Classical Heisenberg spins on the compressed body-centred tetragonal lattice, with J₁, J₂, J₄, J₅ and J₆

The infinite compressed body-centred tetragonal lattice consists of the integer points (x, y, z) with all three coordinates even or all odd, with metric R² = 2x² + 2y² + z². Each site has a classical unit vector S in three dimensions, and H = Σ J Sᵢ·Sⱼ, counting each pair once, with couplings labelled by symmetry class.

class | R² | example | pairs per site
1 | 4 | (0,0,0) to (0,0,2) | 1
2 | 5 | (0,0,0) to (1,1,1) | 4
4 | 12 | (0,0,0) to (2,0,2) | 4
5 | 13 | (0,0,0) to (1,1,3) | 4
6 | 16 | (0,0,0) to (2,2,0), Δz = 0 | 2

Bound the ground-state energy per site, E₀, for (J₁, J₂, J₄, J₅, J₆) = (20, 11, 5, −6, −1), (−10, −7, 3, −2, 2), (5, 2, 2, 1, 3) and (5, 1, −1, 1, 1).

Decimal bounds are rounded outwards (lower ones down, upper ones up). The field that saturates the spins is rounded up, and gaps come from the printed bounds.

The Luttinger–Tisza method relaxes |S| = 1 on every site to ⟨|S|²⟩ = 1 on average. The energy is then a quadratic form in Fourier modes, so E₀ ≥ min λ(k), where λ is Λ = ½ Σ J e^(ik·r), summed over the separations r. Here k·r = ux + vy + wz.
Λ = J₁ cos 2w + 4J₂ cos u cos v cos w + 2J₄(cos 2u cos 2w + cos 2v cos 2w) + 4J₅ cos u cos v cos 3w + 2J₆ cos 2u cos 2v

Symmetric points of the zone give:
k₁ = (0°, 0°, 0°): J₁ + 4J₂ + 4J₄ + 4J₅ + 2J₆
k₂ = (180°, 0°, 0°): J₁ − 4J₂ + 4J₄ − 4J₅ + 2J₆
k₃ = (90°, 90°, 0°): J₁ − 4J₄ + 2J₆
k₄ = (90°, 0°, 90°): −J₁ − 2J₆
k₅ = (90°, 90°, 90°): 4J₄ + 2J₆ − J₁

For (20, 11, 5, −6, −1), in terms of each class's mean C = ⟨Sᵢ·Sⱼ⟩, the energy per site is E = 20C₁ + 44C₂ + 20C₄ − 24C₅ − 2C₆ ≥ −110. A squared sum of the spins a, b, c, … of a cluster is never negative, and averaging it over the cluster's symmetry images constrains these means. Brackets give the classes of its pairs. Elaborate squares can do better than simple ones, but are listed only where they match the best bound from λ.
On the triangle a (0,0,0), b (1,1,1), c (0,0,2) [ac in class 1; ab, bc in 2], L₁ = ⟨|a + b + c|²⟩ = 3 + 2C₁ + 4C₂ ≥ 0.
On the triangle a (0,0,0), b (1,1,1), c (2,0,2) [ab, bc in 2; ac in 4], L₂ = ⟨|a + b + c|²⟩ = 3 + 4C₂ + 2C₄ ≥ 0.
On a (0,0,0), b (2,2,0), c (1,1,1), d (1,1,3) [cd in 1; ac, bc in 2; ad, bd in 5; ab in 6], L₃ = ⟨|c + 2d − a − b|²⟩ = 7 + 4C₁ − 4C₂ − 8C₅ + 2C₆ ≥ 0. So E + 71 = 4L₁ + 10L₂ + 3L₃ + 8(1 − C₆) ≥ 0.
In floating point, λ = 58, 18, −2, −18, −2 at the symmetric points. A numerical search suggests the line k = (0, 0, q). Along it, with t = cos q, λ = −96t³ + 80t² + 116t − 42, which is least at t = −0.4150. The least found is −69.5006, at k = (0°, 0°, 114.5°). A grid of N steps along each reciprocal period misses at most B(2π/N)²/8, where B sums bounds on Λ's second derivatives in those phases. With B = 250, the grids N = 8, 64, 8192 (refined only where needed, in interval arithmetic) have the least λ = −63.6690, −69.3780, −69.50056, and so prove E₀ ≥ −83.0, −69.68, −69.5006.
Coplanar spins at azimuth k·r on the site at r, with k = (0°, 0°, 114.5°), all at polar angle 90° (as whenever none is given), have C = (−0.656059, −0.414693, −0.656059, 0.958820, 1) and E ≤ −69.5005. So −69.5006 ≤ E₀ ≤ −69.5005. Relative to the size of the upper bound, the gaps were 58% (bonds), 2.2% (squares) and 0.00014% (Luttinger–Tisza, all from the grid and rounding). The lower bound used only ⟨|S|²⟩ = 1, so it holds for every mode. The uniform mode has eigenvalue 58, so at magnetization M, E ≥ −69.5006 + 127.5006M², and a field h ≥ 255.01, which adds −hM, saturates the spins.

For (−10, −7, 3, −2, 2), E = −10C₁ − 28C₂ + 12C₄ − 8C₅ + 4C₆ ≥ −62.
On the tetrahedron a (1,−1,−1), b (0,0,0), c (1,1,1), d (2,0,2) [ab, bc, cd in 2; ac, bd in 4; ad in 5], ⟨|a − b + c − d|²⟩ = 4 − 6C₂ + 4C₄ − 2C₅, so L₄ = 2 − 3C₂ + 2C₄ − C₅ ≥ 0.
On the tetrahedron a (0,0,0), b (2,2,0), c (2,0,2), d (0,2,2) [ac, ad, bc, bd in 4; ab, cd in 6], ⟨|c + d − a − b|²⟩ = 4 − 8C₄ + 4C₆, so L₅ = 1 − 2C₄ + C₆ ≥ 0.
On (0,0,0), (2,2,0), (1,1,1) [ac, bc in 2; ab in 6], L₆ = ⟨|a + b − c|²⟩ = 3 − 4C₂ + 2C₆ ≥ 0. So E + 31 = 8L₄ + 2L₅ + L₆ + 10(1 − C₁) ≥ 0.
Here λ = −30, 42, −18, 6, 26 at the symmetric points. A numerical search suggests the line k = (q, q, 0). Along it, with t = cos 2q, λ = 4t² − 6t − 28, which is least at t = 3/4, where it is −121/4. The least found is −121/4, at k = (20.7°, 20.7°, 0°). With B = 142, the grids N = 8, 64, 8192 have the least λ = −30.2426, −30.2479, −121/4, and so prove E₀ ≥ −41.2, −30.42, −30.2501, in 0.3 s.
Coplanar spins with k = (20.7°, 20.7°, 0°) have C = (1, 0.8750555, 0.7501111, 0.8750555, 0.5626666) and E ≤ −30.2499. So −30.2501 ≤ E₀ ≤ −30.2499. The gaps were 105% (bonds), 2.5% (squares) and 0.00066% (Luttinger–Tisza, all from the grid and rounding).

For (5, 2, 2, 1, 3), E = 5C₁ + 8C₂ + 8C₄ + 4C₅ + 6C₆ ≥ −31.
On the sites of L₅, ⟨|a + b + c + d|²⟩ = 4 + 8C₄ + 4C₆, so L₇ = 1 + 2C₄ + C₆ ≥ 0.
On the sites of L₃, ⟨|a + b + c + d|²⟩ = 4 + 2C₁ + 4C₂ + 4C₅ + 2C₆, so L₈ = 2 + C₁ + 2C₂ + 2C₅ + C₆ ≥ 0.
On the parallelogram a (1,1,−1), b (0,0,0), c (1,1,1), d (0,0,2) [ac, bd in 1; ab, bc, cd in 2; ad in 5], ⟨|a + b + c + d|²⟩ = 4 + 4C₁ + 6C₂ + 2C₅, so L₉ = 2 + 2C₁ + 3C₂ + C₅ ≥ 0. So E + 11 = 4L₇ + L₈ + 2L₉ + (1 + C₆) ≥ 0.
Here λ = 31, 7, 3, −11, 9 at the symmetric points. The least found is −11, at k₄.
Collinear spins with k = (90°, 0°, 90°) have C = (−1, 0, 0, 0, −1) and E = −11. So E₀ = −11. The gaps were 182% (bonds) and 0 (squares).

For (5, 1, −1, 1, 1), E = 5C₁ + 4C₂ − 4C₄ + 4C₅ + 2C₆ ≥ −19.
On a (1,1,−1), b (0,0,0), c (2,2,0), d (1,1,1), e (2,0,2), f (0,2,2) [ad in 1; ab, ac, bd, cd, de, df in 2; be, bf, ce, cf in 4; ae, af in 5; bc, ef in 6], ⟨|a − b − c + d + e + f|²⟩ = 6 + 2C₁ − 4C₂ − 8C₄ + 4C₅ + 4C₆, so L₁₀ = 3 + C₁ − 2C₂ − 4C₄ + 2C₅ + 2C₆ ≥ 0. So E + 7 = 2L₉ + L₁₀ ≥ 0.
Here λ = 11, −5, 11, −7, −7 at the symmetric points. The least found is −7, at k₄ and k₅.
Collinear spins with k = (0°, 90°, 90°) have C = (−1, 0, 0, 0, −1) and E = −7. So E₀ = −7. The gaps were 171% (bonds) and 0 (squares).